Spectral gap of a quantum graph with twelve vertices and 20 wires

The wires are AB, AC, AI, BD, BE, DE, DI, EG, EK, FH, GH, IJ, IK, JK, JL of length 1; BC, CG, DF, FG, HI of length 3. The Hamiltonian is −d²/dx², with ψ continuous and outgoing slopes that add up to zero at each vertex, so λ₁ = 0. Bound the gap λ₂. Then enclose the next levels.

Bounds are rounded outwards (lower ones down, upper ones up). Percentages and ratios come from the printed bounds.

Cutting JL disconnects the graph, so rearrangement compares it only with an interval of the same length 30 (Nicaise): λ₂ ≥ π²/900 ≥ 0.0109.

From above, take ψ linear on each wire, with A = −5, B = −4, C = −5, D = −2, E = −2, F = 11, G = 5, H = 8, I = −4, J = −6, K = −5, L = −7.

wire | ℓ | ∫ψ′² | ∫ψ | ∫ψ²
AB | 1 | 1 | −9/2 | 61/3
AC | 1 | 0 | −5 | 25
AI | 1 | 1 | −9/2 | 61/3
BC | 3 | 1/3 | −27/2 | 61
BD | 1 | 4 | −3 | 28/3
BE | 1 | 4 | −3 | 28/3
CG | 3 | 100/3 | 0 | 25
DE | 1 | 0 | −2 | 4
DF | 3 | 169/3 | 27/2 | 103
DI | 1 | 4 | −3 | 28/3
EG | 1 | 49 | 3/2 | 19/3
EK | 1 | 9 | −7/2 | 13
FG | 3 | 12 | 24 | 201
FH | 1 | 9 | 19/2 | 91
GH | 1 | 9 | 13/2 | 43
HI | 3 | 48 | 6 | 48
IJ | 1 | 4 | −5 | 76/3
IK | 1 | 1 | −9/2 | 61/3
JK | 1 | 1 | −11/2 | 91/3
JL | 1 | 1 | −13/2 | 127/3
all | 30 | 247 | −5/2 | 2422/3

With its mean removed, λ₂ ≤ 247/(2422/3 − (−5/2)²/30) = 1976/6457 ≤ 0.3061.

On all such functions, ∫ψ′² − 0.3∫ψ² has the diagonal (2.7, 2.733, 0.9667, 2.733, 3.6, 0.9667, 1.867, 1.833, 3.633, 2.7, 2.7, 0.9) and the off-diagonals −1.05 for ℓ = 1 and −0.4833 for ℓ = 3. Of its pivots 2.70, 2.33, 0.216, 1.51, −1.05, 1.32, 8.91, 0.994, 2.91, 2.32, 1.13, 0.059, one is negative, so these functions' gap exceeds 0.3. The rest of a general ψ vanishes at the vertices, adds its energy without a cross term, and costs at least π²/9. By Cauchy–Schwarz, 1/λ₂ ≤ 1/0.3 + 9/π², so λ₂ ≥ 0.2355. Dividing the wires into equal elements, the same two arguments give:

length | nodes | lower | upper | width/upper | time
1 | 22 | 0.2684 | 0.2760 | 2.8% | 2 ms
1/2 | 52 | 0.2695 | 0.2714 | 0.70% | 3 ms
1/4 | 112 | 0.26978 | 0.27025 | 0.17% | 7 ms
1/8 | 232 | 0.26984 | 0.26997 | 0.048% | 30 ms

On a wire of length ℓ, a solution of energy k² is fixed by its end values, which allows an exact count. The number of levels below k² is Σ⌊kℓ/π⌋ plus the number of negative Gaussian pivots of the vertex matrix with diagonal Σ cot kℓ and off-diagonals −1/sin kℓ.

Here every kℓ is below π, so only the pivots count.

k | pivots, A to L | count
0.51948 | 5.25, 4.48, 0.298, 2.23, −7.47, 2.01, 11.8, 1.42, 5.30, 4.48, 1.92, 0.00033 | 1
0.51949 | 5.25, 4.48, 0.298, 2.23, −7.48, 2.01, 11.8, 1.41, 5.30, 4.48, 1.92, −0.00021 | 2

The count alone gives 0.269859 ≤ λ₂ ≤ 0.269870, and its lower bound is 25 times the first one.

The same count encloses the next levels, here beside Friedlander's lower bound (nπ/60)² and the levels ((n − 1)π/30)² of an interval, which are no bound in general.

n | Friedlander | interval | lower | upper
3 | 0.0246 | 0.0439 | 0.3713 | 0.3714
4 | 0.0438 | 0.0987 | 0.6129 | 0.6130
5 | 0.0685 | 0.175 | 0.7750 | 0.7751
6 | 0.0986 | 0.274 | 0.9729 | 0.9730
7 | 0.134 | 0.395 | 0.9895 | 0.9897
8 | 0.175 | 0.537 | 1.437 | 1.438
9 | 0.222 | 0.702 | 1.860 | 1.862
10 | 0.274 | 0.888 | 2.052 | 2.054
11 | 0.331 | 1.10 | 2.265 | 2.266
12 | 0.394 | 1.33 | 2.467 | 2.468